Is the CCSD density matrix that of any state? [1.1.1]propellane (C₅H₆) with C1–H1 at 2.2 Å, (8e, 8o)

The model geometry is D3h, with these bond lengths in Å: C1–C2, C1–C4, C2–C3, C2–C5, C3–C4, C4–C5 1.51; C2–C4 1.60; C1–H1, C1–H2, C3–H3, C3–H4, C5–H5, C5–H6 1.08. Angle: H1–C1–C2 118°. Dihedrals: C1–C2–C4–C3 −120°, H1–C1–C2–C4 about −109°. From there C1–H1 is set to 2.2 Å, the pieces moving rigidly. H is the Coulomb Hamiltonian of 8 electrons in the 8 natural orbitals of a ¹A′ CASSCF/6-31G solution, with 14 inner orbitals (11 a′, 3 a″) kept full. This finite model is defined by its integrals in double precision, and its lower bounds say nothing about the continuum.

Orbitals (Cs labels; main atomic weights):
1 (a′): σ(C–C, C–H); C2/C4 2p 23%, C5 2p 20%, H6 1s 16%
2 (a′): σ(C–C, C–H); H6 1s 26%, C5 2p 25%, C2/C4 2p 18%
3 (a″): σ(C2–C3, C3–C4); C3 2p 49%, C2/C4 2p 39%
4 (a′): σ(C1–H1); H1 1s 50%, C1 2p 39%
5 (a′): σ*(C1–H1); H1 1s 49%, C1 2p 38%
6 (a″): σ*(C2–C3, C3–C4); C3 2p 48%, C2/C4 2p 35%
7 (a′): σ*(C–C, C–H); H6 1s 28%, C3 2p 16%, C2/C4 2p 15%
8 (a′): σ*(C–C, C–H); H6 1s 27%, C2/C4 2p 19%, C5 2p 17%

The determinant Φ with occupations |22220000⟩ lies at −192.3666 hartree. E is H's lowest singlet eigenvalue, in millihartree (mEh) from there, and −E will be called the correlation energy. Which positivity conditions do the CCSD moments break, and does that take the CCSD energy below E?

Energy bounds are rounded outwards (lower ones down, upper ones up), and the Hartree–Fock, MP2, CCSD and CCSD(T) energies towards E. The bounds' gaps, and the percentages that follow, come from the printed numbers.

⟨H⟩ is linear in the one- and two-electron density matrices (the moments), so its minimum under conditions that every state obeys is a lower bound, here certified in interval arithmetic. The minimizing moments are called the optimum. With annihilators a, occupations n = a†a and their total N, ⟨B†B⟩ ≥ 0 for any linear combination B of monomials aa (D), a†a† (Q) or a†a (G). For aaa (T1) or a†aa (T2), the three-electron terms cancel in ⟨B†B + BB†⟩ ≥ 0. The moments are spin-invariant, and obey the sum rules ⟨X(N − 8)⟩ = ⟨XS_z⟩ = 0 for X = 1 or a†a.

Full CI (924 ¹A′ functions) gives a state Ψ with the leading weights |22220000⟩ 0.817, |22202000⟩ 0.152, |22020200⟩ 0.0070, |11220011⟩ 0.0041, |12120110⟩ 0.0021, |21120110⟩ 0.0020. Ψ proves E ≤ −130.550 and is numerically exact, so a lower bound's gap to that is its own slack. MP2, CCSD (iterated from the CISD amplitudes) and CCSD(T) are floating-point values for the same H, on the restricted Hartree–Fock solution that Φ relaxes to. Its HOMO–LUMO gap is 0.43 hartree. In mEh from Φ, it lies at −0.278, MP2 at −75.013, CCSD at −130.143 and CCSD(T) at −130.473.

The CCSD moments are symmetrized matrix elements between its left (Λ) and right states. They obey the sum rules and give its energy, but since the two states differ, squares need not be positive. Like the optima, they are uncertified. In this selection, n with no arrow counts both spins, and S is an orbital's spin.
rounded mean of | Ψ | CCSD | DQG+T1+T2 | DQG
n₁ | 1.985 | 1.985 | 1.985 | 1.985
n₂ | 1.981 | 1.981 | 1.981 | 1.980
n₃ | 1.972 | 1.973 | 1.972 | 1.970
n₄ | 1.685 | 1.687 | 1.685 | 1.684
n₅ | 0.315 | 0.313 | 0.315 | 0.317
n₆ | 0.027 | 0.027 | 0.027 | 0.030
n₇ | 0.019 | 0.018 | 0.019 | 0.019
n₈ | 0.016 | 0.015 | 0.016 | 0.016
a†₅↑a†₅↓a₄↓a₄↑ | −0.364 | −0.363 | −0.364 | −0.363
a†₆↑a†₆↓a₃↓a₃↑ | −0.091 | −0.091 | −0.091 | −0.096
a†₇↑a†₇↓a₂↓a₂↑ | −0.045 | −0.045 | −0.045 | −0.055
S₇·S₈ | −0.004 | −0.004 | −0.004 | −0.003
S₁·S₂ | −0.004 | −0.004 | −0.004 | −0.003

An eigenvalue is the least value of a condition's mean square over B with coefficients of norm 1. For the CCSD moments:
condition | eigenvalue | its operator B
D | −0.00010 | 0.50 a₅↓a₅↑ − 0.42 a₇↓a₅↑ + 0.42 a₇↑a₅↓ − 0.36 a₈↓a₅↑ + 0.36 a₈↑a₅↓ + …
Q | −0.00011 | 0.48 a†₄↑a†₄↓ + 0.43 a†₁↑a†₄↓ − 0.43 a†₁↓a†₄↑ + 0.30 a†₂↑a†₄↓ − 0.30 a†₂↓a†₄↑ + …
G | −0.00024 | 0.31 a†₄↑a₅↑ + 0.31 a†₄↓a₅↓ + 0.29 a†₃↑a₆↑ + 0.29 a†₃↓a₆↓ − 0.25 a†₄↑a₇↑ + …
T1 | above −10⁻⁵ | –
T2 | −0.0015 | 0.49 n₅↓a₄↑ + 0.49 n₅↑a₄↑ − 0.48 a†₄↓a₅↓a₅↑ − 0.35 n₄↓a₄↑ + 0.14 n₇↑a₄↑ + …

CCSD violates G, for example on orbitals 1 [σ(C–C, C–H)], 4 [σ(C1–H1)] and 5 [σ*(C1–H1)]. Take B₁ = a†₅↑a₄↓, B₂ = a†₄↑a₅↓ and B₃ = a†₁↑a₅↓.
rounded mean of | Ψ | CCSD
B₁†B₁ = n₄↓(1−n₅↑) = n₄↓ − n₄↓n₅↑ | 0.842178 | 0.843233
B₂†B₂ = (1−n₄↑)n₅↓ = n₅↓ − n₄↑n₅↓ | 0.157150 | 0.156184
B₃†B₃ = (1−n₁↑)n₅↓ = n₅↓ − n₁↑n₅↓ | 0.001197 | 0.000051
B₁†B₂ = a†₄↓a₅↑a†₄↑a₅↓ = −a†₄↑a†₄↓a₅↓a₅↑ | 0.363525 | 0.362724
B₁†B₃ = a†₄↓a₅↑a†₁↑a₅↓ = −a†₁↑a†₄↓a₅↓a₅↑ | 0.002445 | 0.002757
B₂†B₃ = −n₅↓a†₁↑a₄↑ | 0.000865 | 0.001080
For B = 7B₁ − 16B₂ − 27B₃, the last column gives ⟨B†B⟩ = 49×0.843233 + 256×0.156184 + 729×0.000051 − 224×0.362724 − 378×0.002757 + 864×0.001080 = −0.020502, against 0.763285 in Ψ.

CCSD violates T2, for example on orbitals 3 [σ(C2–C3, C3–C4)], 4 [σ(C1–H1)] and 5 [σ*(C1–H1)]. Take B₁ = a†₄↓a₅↓a₅↑, B₂ = n₃↑a₄↑, B₃ = n₅↑a₄↑ and B₄ = n₅↓a₄↑, with {B₁†, B₂} = 0 (braces are anticommutators).
rounded mean of | Ψ | CCSD
{B₁†, B₁} = (1−n₄↓)n₅↑n₅↓ + n₄↓(1−n₅↑)(1−n₅↓) = n₄↓ − n₄↓n₅↑ − n₄↓n₅↓ + n₅↑n₅↓ | 0.99895 | 0.99908
{B₂†, B₂} = n₃↑n₄↑ + n₃↑(1−n₄↑) | 0.98614 | 0.98629
{B₃†, B₃} = n₄↑n₅↑ + (1−n₄↑)n₅↑ | 0.15750 | 0.15650
{B₄†, B₄} = n₄↑n₅↓ + (1−n₄↑)n₅↓ | 0.15750 | 0.15650
{B₁†, B₃} = a†₅↑a₅↑a₄↑a†₅↑a†₅↓a₄↓ = −a†₅↑a†₅↓a₄↓a₄↑ | 0.36353 | 0.36272
{B₁†, B₄} = a†₅↓a₅↓a₄↑a†₅↑a†₅↓a₄↓ = −a†₅↑a†₅↓a₄↓a₄↑ | 0.36353 | 0.36272
{B₂†, B₃} = n₃↑n₄↑n₅↑ + n₃↑(1−n₄↑)n₅↑ = n₃↑n₅↑ | 0.15526 | 0.15644
{B₂†, B₄} = n₃↑n₄↑n₅↓ + n₃↑(1−n₄↑)n₅↓ = n₃↑n₅↓ | 0.15526 | 0.15643
{B₃†, B₄} = n₄↑n₅↑n₅↓ + (1−n₄↑)n₅↑n₅↓ = n₅↑n₅↓ | 0.15710 | 0.15614
For B = 13B₁ + 6B₂ − 18B₃ − 18B₄, the last column gives ⟨B†B + BB†⟩ = 169×0.99908 + 36×0.98629 + 324×0.15650 + 324×0.15650 − 468×0.36272 − 468×0.36272 − 216×0.15644 − 216×0.15643 + 648×0.15614 = −0.14416, against 0.84799 in Ψ.

The lower bounds L are:
conditions | L | gap over −E | seconds
DQ | −277.553 | 113% | 0.2
DQG | −133.521 | 2.3% | 0.3
DQG+T1 | −131.207 | 0.50% | 0.6
DQG+T1+T2 | −130.625 | 0.057% | 4.7
Each comes with an identity ⟨H⟩ − L = a sum of squares, which holds for any moments that obey the sum rules. Split by condition, the certificates found give, in mEh:
certificate | moments | D | Q | G | T1 | T2 | rounding | ⟨H⟩ − L
DQ | Ψ | 69.355 | 77.646 | – | – | – | 0.002 | 147.003
DQ | CCSD | 69.924 | 77.486 | – | – | – | 0.000 | 147.410
DQG | Ψ | 0.419 | 0.263 | 2.288 | – | – | 0.001 | 2.971
DQG | CCSD | 0.417 | 0.268 | 2.693 | – | – | 0.000 | 3.378
DQG+T1 | Ψ | 0.024 | 0.018 | 0.311 | 0.303 | – | 0.001 | 0.657
DQG+T1 | CCSD | 0.035 | 0.040 | 0.637 | 0.353 | – | −0.001 | 1.064
DQG+T1+T2 | Ψ | 0.000 | 0.002 | 0.033 | 0.001 | 0.037 | 0.002 | 0.075
DQG+T1+T2 | CCSD | 0.002 | 0.022 | 0.125 | 0.007 | 0.327 | −0.001 | 0.482

CCSD is at least 0.407 mEh above E (about 0.31% of −E), although no state has its moments. CCSD(T) is at least 0.077 mEh above E (about 0.059% of −E). MP2 is at least 55.537 mEh above E (about 43% of −E).